Zero-energy scattering off a soft barrier

(a) In three dimensions H = −∇² + V (ħ²/2m = 1), with V = 20r² for r < 1 and V = 0 beyond. The regular zero-energy solution with ℓ = 0 has the radial part 1 − a/r outside. Enclose a.
(b) The regular zero-energy solution with ℓ = 1 has the radial part r(1 − a/r³) outside. The rest is as in (a).
(c) The regular zero-energy solution with ℓ = 2 has the radial part r²(1 − a/r⁵) outside. The rest is as in (a).

Bounds are rounded outwards (lower ones down, upper ones up). Gaps and percentages come from the rounded numbers as printed.

(a) Write that part as f. Then f + Kf = 1, where K takes each rⁿ in Vf to (n + 3 − rⁿ⁺²)/((n + 2)(n + 3)). K is positive for the product (f, g) = ∫Vfg r²dr, and a = (1, (1 + K)⁻¹1). The Born terms are mₖ = (1, Kᵏ1).

m₀ = (1, 1) = 4. As K ≥ 0, a ≤ 4.

K1 = 5 − r⁴, so m₁ = (1, K1) = 20 − 20/9 = 160/9. Schwinger's a ≥ 2(1, g) − (g, (1 + K)g) with constant g gives a ≥ m₀²/(m₀ + m₁) = 4²/(196/9) = 36/49 > 0.73469.

m₂ = (K1, K1) = 100 − 200/9 + 20/13 = 9280/117. The same step on m₀ − a = (1, K(1 + K)⁻¹1) gives a ≤ m₀ − m₁²/(m₁ + m₂) = 4 − (160/9)²/(11360/117) = 476/639 < 0.74492.

K²1 = 45/2 − 5r⁴ + 5r⁸/18, so m₃ = (K1, K²1) = 450 − 950/9 + 1150/117 − 50/153 = 704000/1989. With g spanned by 1 and K1, the matrix of 1 + K is M = [[196/9, 11360/117], [11360/117, 861760/1989]], and b = (m₀, m₁) gives a ≥ b·M⁻¹b = 36/49 + (−320/5733)²/(480320/1266993) = 10036/13509 > 0.74291.

So 0.74291 ≤ a ≤ 0.74492, a gap of 0.27% of a itself. Numerically (uncertified) a ≈ 0.742943. On the same scale the lower bounds 0.73469 and 0.74291 miss it by 1.1% and 0.0044%, and the upper bounds 4.00000 and 0.74492 by 438% and 0.27%. The partial sums of the Born series Σ(−1)ᵏmₖ are 4.00, −13.8, 65.5 and −288, and it diverges, since its terms have begun to grow.

(b) Write that part as rf. Then f + Kf = 1, where K takes each rⁿ in Vf to ((n + 5)/3 − rⁿ⁺²)/((n + 2)(n + 5)). K is positive for the product (f, g) = (1/3)∫Vfg r⁴dr, and a = (1, (1 + K)⁻¹1).

m₀ = (1, 1) = 20/21. As K ≥ 0, a ≤ 20/21 < 0.952381.

K1 = 5/3 − 5r⁴/7, so m₁ = (1, K1) = 100/63 − 100/231 = 800/693. Schwinger's a ≥ 2(1, g) − (g, (1 + K)g) with constant g gives a ≥ m₀²/(m₀ + m₁) = (20/21)²/(1460/693) = 220/511 > 0.430528.

m₂ = (K1, K1) = 500/189 − 1000/693 + 100/441 = 20800/14553. The same step on m₀ − a = (1, K(1 + K)⁻¹1) gives a ≤ m₀ − m₁²/(m₁ + m₂) = 20/21 − (800/693)²/(37600/14553) = 1580/3619 < 0.436585.

K²1 = 275/126 − 25r⁴/21 + 25r⁸/154, so m₃ = (K1, K²1) = 13750/3969 − 31250/14553 + 7250/14553 − 1250/30723 = 1472000/829521. With g spanned by 1 and K1, the matrix of 1 + K is M = [[1460/693, 37600/14553], [37600/14553, 241600/75411]], and b = (m₀, m₁) gives a ≥ b·M⁻¹b = 220/511 + (−1600/118041)²/(1662400/47098359) = 4980/11429 > 0.435733.

So 0.435733 ≤ a ≤ 0.436585, a gap of 0.20% of a itself. Numerically (uncertified) a ≈ 0.4357469. On the same scale the lower bounds 0.430528 and 0.435733 miss it by 1.2% and 0.0032%, and the upper bounds 0.952381 and 0.436585 by 119% and 0.19%. The partial sums of the Born series Σ(−1)ᵏmₖ are 0.952, −0.202, 1.23 and −0.547, and it diverges, since its terms have begun to grow.

(c) Write that part as r²f. Then f + Kf = 1, where K takes each rⁿ in Vf to ((n + 7)/5 − rⁿ⁺²)/((n + 2)(n + 7)). K is positive for the product (f, g) = (1/5)∫Vfg r⁶dr, and a = (1, (1 + K)⁻¹1).

m₀ = (1, 1) = 4/9. As K ≥ 0, a ≤ 4/9 < 0.4444445.

K1 = 1 − 5r⁴/9, so m₁ = (1, K1) = 4/9 − 20/117 = 32/117. Schwinger's a ≥ 2(1, g) − (g, (1 + K)g) with constant g gives a ≥ m₀²/(m₀ + m₁) = (4/9)²/(28/39) = 52/189 > 0.2751322.

m₂ = (K1, K1) = 4/9 − 40/117 + 100/1377 = 3136/17901. The same step on m₀ − a = (1, K(1 + K)⁻¹1) gives a ≤ m₀ − m₁²/(m₁ + m₂) = 4/9 − (32/117)²/(8032/17901) = 8156/29367 < 0.2777268.

K²1 = 13/18 − 5r⁴/9 + 25r⁸/234, so m₃ = (K1, K²1) = 26/81 − 310/1053 + 1750/17901 − 250/22113 = 42496/375921. With g spanned by 1 and K1, the matrix of 1 + K is M = [[28/39, 8032/17901], [8032/17901, 108352/375921]], and b = (m₀, m₁) gives a ≥ b·M⁻¹b = 52/189 + (−1600/375921)²/(449600/57515913) = 21284/76713 > 0.2774497.

So 0.2774497 ≤ a ≤ 0.2777268, a gap of 0.10% of a itself. Numerically (uncertified) a ≈ 0.27745381. On the same scale the lower bounds 0.2751322 and 0.2774497 miss it by 0.84% and 0.0015%, and the upper bounds 0.4444445 and 0.2777268 by 60% and 0.098%. The partial sums of the Born series Σ(−1)ᵏmₖ are 0.444, 0.171, 0.346 and 0.233.